Borromean windows of AABC and its parts, in two-Yukawa wells

Particles move in the three-dimensional continuum at zero total momentum, with H = Σkᵢpᵢ² + gΣxᵢⱼ v(rᵢⱼ), p = −i∇ and v(r) = 2.5 exp(−2r)/r − exp(−r)/r. Here k = ħ²/2m is 1 for A, 1/4 for B and 1/5 for C, and x is 0 for AA, 1 for AB, 0.82 for AC and 0.18 for BC. Like particles are bosons. For AAB, AAC, ABC and AABC, numbered as written, bound the critical g above which H has negative spectrum. Which can be bound while none of their parts is?

Bounds are rounded outwards (lower ones down, upper ones up), which can only narrow a proved window. The table's ratios come from the printed bounds, and are also rounded outwards.

Counting nodes at zero energy shows that p² + gv first binds at g₀ ∈ [7.5426, 7.5427]. So a pair binds at g₀(kᵢ + kⱼ)/x, which is in [9.428, 9.429] for AB, [11.037, 11.039] for AC and [18.856, 18.857] for BC.
If the kinetic energy T is at least Σaᵢⱼpᵢⱼ², with each pᵢⱼ conjugate to rᵢⱼ, then H ≥ 0 for g ≤ g₀ min(a/x). The naive shares (kᵢ + kⱼ)/(number of bodies − 1) drop each pair's overall motion, and Hall and Post's (kᵢ + kⱼ)(mᵢ + mⱼ)/Σm do not. Better still, take a simplex with squared edges Dᵢⱼ, put (Dⱼₗ − Dᵢₗ)/2Dᵢⱼ of each spectator's pₗ into pᵢⱼ, match T whenever pᵢ = −pⱼ and the rest vanish, and tune D until a is nearly proportional to x. Shares and their equations are exact rationals, used unrounded, and decimals of a/x are rounded down. In the other direction, a trial state has negative energy above g = ⟨T⟩/⟨−Σxv⟩.

AAB. For AB, the naive a/x = 5/8 gives 4.714, and Hall and Post's 25/24 gives 7.856. Edges D₁₂ = 61 and D₁₃ = 34 give p₁₂ = (p₁ − p₂)/2 and p₁₃ = (p₁ − p₃)/2 − (27/68)p₂. Matching needs
a₁₂ + (3721/2312) a₁₃ = 2
(1/4) a₁₂ + (4673/4624) a₁₃ = 5/4
so T = (29/1875) p₁₂² + (2312/1875) (p₁₃² + p₂₃²). Now a/x ≥ 1.233, and nothing binds up to 9.300.

AAC. For AC, the naive a/x = 30/41 gives 5.518, and Hall and Post's 1.254 gives 9.458. Edges D₁₂ = 64 and D₁₃ = 35 give p₁₂ = (p₁ − p₂)/2 and p₁₃ = (p₁ − p₃)/2 − (29/70)p₂. Matching needs
a₁₂ + (2048/1225) a₁₃ = 2
(1/4) a₁₂ + (1234/1225) a₁₃ = 6/5
so T = (26/1805) p₁₂² + (1715/1444) (p₁₃² + p₂₃²). Now a/x ≥ 1.448, and nothing binds up to 10.921.

ABC. For AB, AC and BC, the naive a/x = (5/8, 30/41, 5/4) gives 4.714, and Hall and Post's (5/8, 36/41, 9/4) gives 4.714. Edges D₁₂ = 41, D₁₃ = 44 and D₂₃ = 34 give p₁₂ = (p₁ − p₂)/2 − (5/41)p₃, p₁₃ = (p₁ − p₃)/2 − (7/88)p₂ and p₂₃ = (p₂ − p₃)/2 + (3/68)p₁. Matching needs
a₁₂ + 0.3359 a₁₃ + 0.2078 a₂₃ ≈ 1.25
0.3868 a₁₂ + a₁₃ + 0.2961 a₂₃ ≈ 1.2
0.1429 a₁₂ + 0.1768 a₁₃ + a₂₃ ≈ 0.45
so T ≈ 0.9515 p₁₂² + 0.7798 p₁₃² + 0.1762 p₂₃². Now a/x ≥ (0.9514, 0.9509, 0.9786), and nothing binds up to 7.172.

AABC. For AB, AC and BC, the naive a/x = (5/12, 20/41, 5/6) gives 3.142, and Hall and Post's (25/44, 0.7982, 45/22) gives 4.285. Edges D₁₂ = 227, D₁₃ = 140, D₁₄ = 144 and D₃₄ = 88 give p₁₂ = (p₁ − p₂)/2, p₁₃ = (p₁ − p₃)/2 − (87/280)p₂ − (1/5)p₄, p₁₄ = (p₁ − p₄)/2 − (83/288)p₂ − (13/72)p₃ and p₃₄ = (p₃ − p₄)/2 + (1/44)(p₁ + p₂). Matching needs
a₁₂ + 1.3145 a₁₃ + 1.2425 a₁₄ ≈ 2
(1/4) a₁₂ + 1.0358 a₁₃ + 0.4747 a₁₄ + 0.2278 a₃₄ ≈ 1.25
(1/4) a₁₂ + 0.5023 a₁₃ + 1.0449 a₁₄ + 0.2732 a₃₄ ≈ 1.2
(9/50) a₁₃ + 0.2041 a₁₄ + a₃₄ ≈ 0.45
so T ≈ 0.02043 p₁₂² + 0.8493 (p₁₃² + p₂₃²) + 0.6947 (p₁₄² + p₂₄²) + 0.1553 p₃₄². Now a/x ≥ (0.8492, 0.8472, 0.8630), and nothing binds up to 6.390.

Sums of correlated Gaussians (their number and time in brackets) give upper bounds. A cluster also has negative spectrum once any part of it does, which gives the better upper bound 9.429 for AAB (from AB) and 11.039 for AAC (from AC). The last column is the critical g relative to the g at which one of the cluster's pairs first binds, so it is at most 1.
cluster | critical g ≥ | ≤, small basis | ≤, large basis | ratio
AAB | 9.300 | 9.494 (8, 0.2 s) | 9.445 (32, 1.3 s) | [0.986, 1.000]
AAC | 10.921 | 11.115 (8, 0.2 s) | 11.060 (32, 1.3 s) | [0.989, 1.000]
ABC | 7.172 | 9.022 (8, 0.08 s) | 8.722 (32, 0.6 s) | [0.760, 0.926]
AABC | 6.390 | 8.272 (10, 0.3 s) | 8.047 (48, 5.5 s) | [0.677, 0.854]
For AAB no window below the pair's 9.428 is proved. For AAC no window below the pair's 11.037 is proved. ABC is bound with no bound part for 8.722 < g ≤ 9.428. AABC has negative spectrum before any pair does, but ABC is only excluded up to 7.172, so which of them binds first is undecided.